Lattice gas on the square-kagome lattice, with V₁, V₂, V₄, V₅, ε_A and ε_B

The infinite square-kagome lattice has sites (−1,−1), (1,−1), (−1,1), (1,1) of type A and (3,0), (0,3) of type B, repeated with periods (6,0) and (0,6), with metric R² = x² + y². Each site has an occupation n = 0 or 1, and H = Σ V nᵢnⱼ, counting each pair once, with couplings labelled by symmetry class. A particle also costs ε_A on type A and ε_B on type B.

class | R² | example | pairs per site
1 | 4 | (−1,1) to (1,1), A–A | 2/3
2 | 5 | (1,1) to (3,0), A–B | 4/3
4 | 16 | (1,1) to (5,1), A–A | 2/3
5 | 17 | (1,1) to (−3,0), A–B | 4/3

Bound the least energy per site E₀ at each density θ from 0 to 1, for (V₁, V₂, V₄, V₅, ε_A, ε_B) = (−20, 3, 7, 13, 0, 17), (10, 7, 2, −1, 7, 0), (12, 3, 1, 3, 0, 8) and (6, −3, −1, 3, 0, 1).

With spatial averages θ = ⟨n⟩ and P = ⟨nᵢnⱼ⟩, the energy per site is E = (2/3)V₁P₁ + (4/3)V₂P₂ + (2/3)V₄P₄ + (4/3)V₅P₅ + (2/3)ε_A θ_A + (1/3)ε_B θ_B. An inequality that holds in every state of a small cluster can be averaged over all the cluster's symmetry images. That makes it a linear constraint on these moments in any configuration, periodic or not. Below, a, b, c, … are the values on a cluster's sites, in order, and brackets give the classes of their pairs. Coexisting domains of two structures attain the chord between their points (θ, E). Kanamori's method proves a chord to be E₀ by writing E minus the chord as a sum of nonnegative terms. Overall θ = (2θ_A + θ_B)/3.

For (−20, 3, 7, 13, 0, 17), E = (17/3)θ_B − (40/3)P₁ + 4P₂ + (14/3)P₄ + (52/3)P₅. A search of periodic cells suggests these structures, with moments (θ_A, θ_B, P₁, P₂, P₄, P₅):
I: the empty lattice; (0, 0, 0, 0, 0, 0); θ = 0, E = 0
II: particles only where x + y ≡ 0, 2, 10 mod 12 (12-site cell); (1/2, 0, 1/2, 0, 0, 0); θ = 1/3, E = −20/3
III: particles on type A and vacancies on type B; (1, 0, 1, 0, 1, 0); θ = 2/3, E = −26/3
IV: the full lattice; (1, 1, 1, 1, 1, 1); θ = 1, E = 55/3

On the pair a (−1,1), b (1,1) [types AA; in class 1], L₁ = ⟨a(1−b)⟩ = θ_A − P₁ ≥ 0.
Chord I–II is exact, as E + 20θ = (40/3)L₁ + (37/3)θ_B + 4P₂ + (14/3)P₄ + (52/3)P₅ ≥ 0.
On (1,1), (5,1) [types AA; in class 4], L₂ = ⟨(1−a)(1−b)⟩ = 1 − 2θ_A + P₄ ≥ 0.
Chord II–III is exact, as E − (−6θ − 14/3) = (40/3)L₁ + (14/3)L₂ + (23/3)θ_B + 4P₂ + (52/3)P₅ ≥ 0.
On (−3,0), (1,1) [types BA; in class 5], L₃ = ⟨(1−a)(1−b)⟩ = 1 − θ_A − θ_B + P₅ ≥ 0.
On (3,0), (1,1) [types BA; in class 2], L₄ = ⟨(1−a)(1−b)⟩ = 1 − θ_A − θ_B + P₂ ≥ 0.
Chord III–IV is exact, as E − (81θ − 188/3) = (14/3)L₂ + (52/3)L₃ + 4L₄ + (70/3)(1 − θ_A) + (40/3)(1 − P₁) ≥ 0.

So at chemical potential μ the ground state has θ = 1/3 for −20 < μ < −6 and θ = 2/3 for −6 < μ < 81. A linear program at fixed θ also bounds E₀, starting from the range that the one-site moments leave each term alone (Fréchet's inequalities). At the θ of II and III these already give E₀ ≥ −20/3 and −26/3, which they attain. The L add nothing there.

For (10, 7, 2, −1, 7, 0), E = (14/3)θ_A + (20/3)P₁ + (28/3)P₂ + (4/3)P₄ − (4/3)P₅. The candidates are:
I: θ = 0, E = 0
V: vacancies on type A and particles on type B; (0, 1, 0, 0, 0, 0); θ = 1/3, E = 0
VI: vacancies only where x + y ≡ 1, 2 mod 3 (6-site cell); (1/2, 1, 0, 1/2, 0, 1/2); θ = 2/3, E = 19/3
IV: θ = 1, E = 62/3

On the sites of L₃, L₅ = ⟨b(1−a)⟩ = θ_A − P₅ ≥ 0.
Chord I–V is exact, as E = (4/3)L₅ + (10/3)θ_A + (20/3)P₁ + (28/3)P₂ + (4/3)P₄ ≥ 0.
On the triangle a (1,−1), b (3,0), c (1,1) [types ABA; ac in class 1; ab, bc in 2], the integer N = a+b+c has ⟨N⟩ = 2θ_A + θ_B and ⟨N²⟩ = 2θ_A + θ_B + 2P₁ + 4P₂, so (N−1)(N−2) ≥ 0 gives L₆ = 1 − 2θ_A − θ_B + P₁ + 2P₂ ≥ 0.
Chord V–VI is exact, as E − (19θ − 19/3) = (10/3)L₄ + (4/3)L₅ + 3L₆ + (11/3)P₁ + (4/3)P₄ ≥ 0.
On the sites of L₁, L₇ = ⟨(1−a)(1−b)⟩ = 1 − 2θ_A + P₁ ≥ 0.
Chord VI–IV is exact, as E − (43θ − 67/3) = (4/3)L₂ + (28/3)L₄ + (4/3)L₅ + (20/3)L₇ + 5(1 − θ_B) ≥ 0.
So θ = 1/3 for 0 < μ < 19 and θ = 2/3 for 19 < μ < 43.

For (12, 3, 1, 3, 0, 8), E = (8/3)θ_B + 8P₁ + 4P₂ + (2/3)P₄ + 4P₅. The candidates are:
I: θ = 0, E = 0
VII: particles only where x + y ≡ 1, 2 mod 3 (6-site cell); (1/2, 0, 0, 0, 0, 0); θ = 1/3, E = 0
VI: θ = 2/3, E = 20/3
IV: θ = 1, E = 58/3

Chord I–VII is exact, as E = (8/3)θ_B + 8P₁ + 4P₂ + (2/3)P₄ + 4P₅ ≥ 0.
On (1,−1), (−3,0), (1,1) [types ABA; ac in 1; ab, bc in 5], (a+b+c−1)(a+b+c−2) ≥ 0 gives L₈ = 1 − 2θ_A − θ_B + P₁ + 2P₅ ≥ 0.
Chord VII–VI is exact, as E − (20θ − 20/3) = (2/3)L₂ + 2L₆ + 2L₇ + 2L₈ + 2P₁ ≥ 0.
Chord VI–IV is exact, as E − (38θ − 56/3) = (2/3)L₂ + 4L₃ + 4L₄ + 8L₇ + 2(1 − θ_B) ≥ 0.
So θ = 1/3 for 0 < μ < 20 and θ = 2/3 for 20 < μ < 38.

For (6, −3, −1, 3, 0, 1), E = (1/3)θ_B + 4P₁ − 4P₂ − (2/3)P₄ + 4P₅. The candidates are:
I: θ = 0, E = 0
VIII: particles only at (3,0), (1,1), (5,1), (0,3), (6,3), (1,5), (5,5), (3,6), with periods (12,0), (0,12) (24-site cell); (1/4, 1/2, 0, 1/4, 1/4, 0); θ = 1/3, E = −1
IX: vacancies only where x + y ≡ 0 mod 4 (12-site cell); (1/2, 1, 0, 1/2, 1/2, 1/2); θ = 2/3, E = 0
IV: θ = 1, E = 11/3

On the sites of L₄, L₉ = ⟨b(1−a)⟩ = θ_A − P₂ ≥ 0.
On the sites of L₂, L₁₀ = ⟨b(1−a)⟩ = θ_A − P₄ ≥ 0.
On the sites of L₆, (a−b+c)(a−b+c−1) ≥ 0 gives L₁₁ = θ_B + P₁ − 2P₂ ≥ 0.
Chord I–VIII is exact, as E + 3θ = (4/3)L₉ + (2/3)L₁₀ + (4/3)L₁₁ + (8/3)P₁ + 4P₅ ≥ 0.
Chord VIII–IX is exact, as E − (3θ − 2) = 2L₈ + (4/3)L₉ + (2/3)L₁₀ + (4/3)L₁₁ + (2/3)P₁ ≥ 0.
Chord IX–IV is exact, as E − (11θ − 22/3) = 4L₃ + 2L₇ + (2/3)L₁₀ + 2L₁₁ + (4/3)(1 − θ_B) ≥ 0.
So θ = 1/3 for −3 < μ < 3 and θ = 2/3 for 3 < μ < 11. At θ = 2/3 the linear program's bound, with Fréchet's inequalities always kept, drops from 0 to −2/9 without L₁₁. No other single L matters there.

The searches whose results were kept took 0.4 s.